A one-dimensional cluster A₂B₂ with contact forces

The real line holds two bosons A of mass 5 and two bosons B of mass 4. H = Σpᵢ²/2mᵢ + Σgᵢⱼδ(xᵢ − xⱼ) over six pairs (ħ = 1), where g(AA) = 1, g(AB) = −4 and g(BB) = 1. Is A₂B₂ stable, and where is the bottom E of its spectrum?

Decimal bounds, including those on the margin of stability, are rounded outwards (lower ones down, upper ones up). Percentages come from the printed bounds.

A pair of reduced mass μ has the cusp exp(−κ|x|), with κ = −μg: κ(AA) = −1 × 5/2 = −5/2, κ(AB) = 4 × 20/9 = 80/9 and κ(BB) = −1 × 2 = −2. So AB is bound at −½ × 80/9 × 4 = −160/9.

Hall–Post: the internal kinetic energy is the sum of the pairs' relative ones with weights (mᵢ + mⱼ)/18, and each weight divides that pair's energy. Dropping the AA and BB repulsion leaves E ≥ −4 × (160/9)/(1/2) = −1280/9 ≥ −142.2223.

Barta: E is at least the least Hψ/ψ of any positive ψ. The product ψ of the six cusps cancels every δ, and decays in each gap at the rate a = Σκ of the pairs spanning it. With vᵢ = −∂ᵢ ln ψ/mᵢ, the four orderings up to reflection have
ordering | a | v | Hψ/ψ = −Σ½mv² | probability, rounded to sum to 1
AABB | 275/18, 320/9, 142/9 | −55/18, −73/18, 89/18, 71/18 | −15125/648 − 26645/648 − 7921/162 − 5041/162 = −5201/36 | 0.1573
ABAB | 275/18, 239/18, 142/9 | −55/18, 1/2, −1/2, 71/18 | −15125/648 − 1/2 − 5/8 − 5041/162 = −667/12 | 0.4212
ABBA | 275/18, 239/18, 275/18 | −55/18, 1/2, −1/2, 55/18 | −15125/648 − 1/2 − 1/2 − 15125/648 = −15449/324 | 0.2175
BAAB | 142/9, 239/18, 142/9 | −71/18, 1/2, −1/2, 71/18 | −5041/162 − 5/8 − 5/8 − 5041/162 = −20569/324 | 0.2040
The least value, in AABB, proves E ≥ −5201/36 ≥ −144.4723. The probabilities go as 1/Πa, halved for ABBA and BAAB with no separate mirror image, and averaging with their unrounded values gives E ≤ −69.4588.

The v need not be a gradient. Squaring ∂ᵢ + mᵢvᵢ proves E ≥ −max Σ½mv² whenever the separation speeds of two neighbours, before and after their exchange, add up to at least −2g: −2 for AA, 8 for AB and −2 for BB. The optimum rounds to this, with v reversed and negated in mirror images.
ordering | v | Σ½mv²
AABB | −2.05, −3.05, 3.68, 2.68 | 75.2121
ABAB | −3.76, −0.56, 0.71, 4.36 | 75.25065
ABBA | −3.85, 0.5, −0.5, 3.85 | 75.1125
BAAB | −4.3, 0.5, −0.5, 4.3 | 75.21
In ABAB, for instance, AB has 3.2 + 4.8 = 8 with BAAB, BA has 1.27 + 6.73 = 8 with AABB and AB has 3.65 + 4.35 = 8 with ABBA. Hence E ≥ −75.25065.

For an upper bound, let the rate in a gap depend freely on the two groups that it separates: a = 16.8 for A–AB₂, 16.1 for B–A₂B, 31.7 for A₂–B₂ and 16.6 for AB–AB.
ordering | probability | v | Σ½mv² | contacts Σga
AABB | 0.2074 | −3.36, −2.98, 3.9, 4.025 | 113.2 | 16.8 − 126.8 + 16.1 = −93.9
ABAB | 0.3961 | −3.36, 0.05, 0.1, 4.025 | 60.66 | −67.2 − 66.4 − 64.4 = −198
ABBA | 0.1898 | −3.36, 0.05, −0.05, 3.36 | 56.46 | −67.2 + 16.6 − 67.2 = −117.8
BAAB | 0.2067 | −4.025, −0.1, 0.1, 4.025 | 64.85 | −64.4 + 16.6 − 64.4 = −112.2
The unrounded entries give E ≤ −71.8183, and sums of 3, 8 and 24 such functions, with identical particles told apart and then symmetrized, give −72.2888, −72.8401 and −73.0199 (0.74 s).

Against E ≤ −73.0199, relative gaps are 95% for Hall–Post, 98% for Barta and 3.0% for the unrounded v, whose bound is −75.2094 (5 ms). Dropping the AA repulsion lowers that to −81.872. Dropping the BB repulsion lowers that to −81.775. Uncertified, the optimum's multipliers (and the trial state) give probability 0.354 (0.399) to ABAB, 0.292 (0.238) to AABB and 0.193 (0.192) to BAAB, the trial state's three likeliest orderings, while ⟨δ⟩ is 5.83 (6.62) for AA, 10.13 (9.94) for AB and 5.90 (6.34) for BB.

The same bound on the fragments gives thresholds of −320/9 for AB + AB, at least −34.9426 for B + A₂B, at least −33.5866 for A + AB₂ and 0 for A₂ + B₂. So A₂B₂ is stable, by at least 37.4643 and at most 39.6539, against AB + AB.